14 strictly correlated electrons in a Gaussian dot with a dome-shaped core

In the continuous plane, 14 electrons have a density ρ that is the sum of a part ∝ (1 − r²/4)² for r < 2, holding 3, and a part ∝ exp(−r²/4), holding 11. Pairs at distance d repel with w = 1/d. V is the least mean repulsion of any plan, a joint distribution of the 14 positions with density ρ.

Bounds on V and on integrals are rounded outwards (lower ones down, upper ones up), and percentages come from the printed numbers unless stated otherwise. The tangent's constant term is rounded down.

For a closed-form bound, project each position stereographically to a unit vector X in three dimensions, with r = 1.2 on the equator. Then 1/d = cc′/|X − X′| for c² = 2.4/(1.44 + r²). By its tangent in |X − X′|² near 1.45², 1/|X − X′| is at least 0.7064 + 0.328 X·X′. The pair sums are squares of Σc and ΣcX less self-terms, and a mean square is at least the squared mean. With ∫ρc ≥ 11.65, ∫ρc² ≤ 10.56 and |∫ρcX| ≥ 0.59, this gives V ≥ ½[0.7064(11.65² − 10.56) + 0.328(0.59² − 10.56)] ≥ 42.5.

Upper bounds. The mean number N(r) within r is 1, 2, … at r = 0.456, 0.658, 0.824, 0.975, 1.12, 1.27, 1.42, 1.59, 1.78, 2.01, 2.28, 2.61, 3.10. Cut ρ into 2800 thin annuli of equal weight, deal them into 200 equally likely configurations, optimize each one's angles and rotate it at random. Placing electrons at N(r) = t, 1 + t, 2 + t, … for 0 < t < 1 gives V ≤ 48.037, the zigzag t, 2 − t, 2 + t, 4 − t, 4 + t, … gives 47.949, and annealing the deal gives 47.903 (8 s).

Lower bounds. Suppose w ≥ g = u(r) + u(r′) + Σ_{l≤L} K_l(r, r′) cos lθ at all radii and mutual angles θ, where each kernel K_l is positive semidefinite. Summed over all pairs and self-pairs, its term is a sum of squared multipole moments, which average at least those of ρ (zero for l > 0). So V ≥ 13∫ρu + ½∬ρρK₀ − ½Σ∫ρK_l(r, r). A semidefinite program finds g in 20 radial splines, and interval arithmetic checks it everywhere, lowering it slightly where needed. Gaps to the best plan are relative to its repulsion:
L | unknowns | V ≥ | gap | time | g at r = r′ = 1.4
0 | 210 | 34.111 | 29% | 3 s | 0.357
1 | 420 | 43.127 | 10% | 6 s | 0.502 + 0.209 cos θ
2 | 630 | 46.211 | 3.5% | 5 s | 0.586 + 0.327 cos θ + 0.098 cos 2θ
3 | 840 | 47.357 | 1.1% | 5 s | 0.641 + 0.411 cos θ + 0.163 cos 2θ + 0.051 cos 3θ
4 | 1050 | 47.737 | 0.35% | 7 s | 0.675 + 0.465 cos θ + 0.204 cos 2θ + 0.082 cos 3θ + 0.025 cos 4θ
6 | 1470 | 47.853 | 0.10% | 11 s | 0.701 + 0.505 cos θ + 0.238 cos 2θ + 0.109 cos 3θ + 0.044 cos 4θ + 0.014 cos 5θ + 0.003 cos 6θ
8 | 1890 | 47.855 | 0.10% | 19 s | 0.700 + 0.504 cos θ + 0.237 cos 2θ + 0.109 cos 3θ + 0.044 cos 4θ + 0.014 cos 5θ + 0.002 cos 6θ
Terms of g under 0.0005 in size are left out.

So 47.855 ≤ V ≤ 47.903. What follows is uncertified. In the best plan, multipole fluctuations account for 6% of the unrounded gap (l = 0), 14% (l = 1), 7% (l = 2), 3% (l = 3), 3% (l = 4), 2% (l = 5) and 4% (l = 6). The rest is any other l, w − g on the plan's pairs, and discretization.

The bound's derivative approximates the Kantorovich potential v = δV/δρ; a trap −v would balance the repulsion. The last three columns are averages over the best plan, for an electron at r and for the count within r:
r | N(r) | ρ | v − v(4) | r² × outward force | distance to nearest neighbour | count's variance
0.2 | 0.20 | 1.6 | 7.42 | 0.04 | 0.89 | 0.2
0.35 | 0.60 | 1.5 | 7.26 | 0.19 | 0.88 | 0.2
0.66 | 2.01 | 1.4 | 6.67 | 1.08 | 0.83 | 0.6
0.89 | 3.43 | 1.2 | 6.06 | 2.25 | 0.89 | 0.3
1.1 | 4.85 | 1.0 | 5.44 | 3.61 | 0.92 | 0.7
1.3 | 6.21 | 0.81 | 4.83 | 5.03 | 1.0 | 0.5
1.5 | 7.48 | 0.64 | 4.23 | 6.51 | 1.1 | 0.5
1.8 | 9.09 | 0.42 | 3.39 | 8.51 | 1.2 | 0.7
2.2 | 10.72 | 0.26 | 2.43 | 10.47 | 1.3 | 0.5
2.6 | 11.97 | 0.16 | 1.66 | 11.67 | 1.6 | 0.5
3.4 | 13.39 | 0.049 | 0.566 | 12.75 | 2.1 | 0.2
4 | 13.80 | 0.016 | 0 | 13.12 | 2.6 | 0.2

How closely the rounded series for g follow w at r = r′ = 1.4:
θ | w | L = 1 | L = 2 | L = 4 | L = 8
15° | 2.736 | 0.704 | 0.987 | 1.371 | 1.495
30° | 1.380 | 0.683 | 0.918 | 1.167 | 1.219
45° | 0.933 | 0.650 | 0.817 | 0.921 | 0.925
60° | 0.714 | 0.607 | 0.701 | 0.711 | 0.712
75° | 0.587 | 0.556 | 0.586 | 0.573 | 0.584
90° | 0.505 | 0.502 | 0.488 | 0.496 | 0.505
105° | 0.450 | 0.448 | 0.416 | 0.448 | 0.450
120° | 0.412 | 0.398 | 0.374 | 0.410 | 0.412
150° | 0.370 | 0.321 | 0.352 | 0.362 | 0.370
180° | 0.357 | 0.293 | 0.357 | 0.357 | 0.356

Each program's dual is a relaxed pair distribution. In any plan 14 + 2⟨Σ_{i<j} cos lθ⟩ is a mean square, but these distributions need to keep it nonnegative only for l ≤ L:
l | L = 1 | L = 2 | L = 4 | L = 8 | plan
1 | 0.1 | 0.2 | 0.1 | 0.05 | 0.04
2 | −159 | 0.4 | 1.6 | 1.8 | 2.0
3 | 50 | −143 | 0.2 | 0.7 | 0.6
4 | 171 | 66 | 9 | 5 | 4
5 | −41 | 22 | −79 | 12 | 15
6 | −118 | 131 | 88 | 1.8 | 5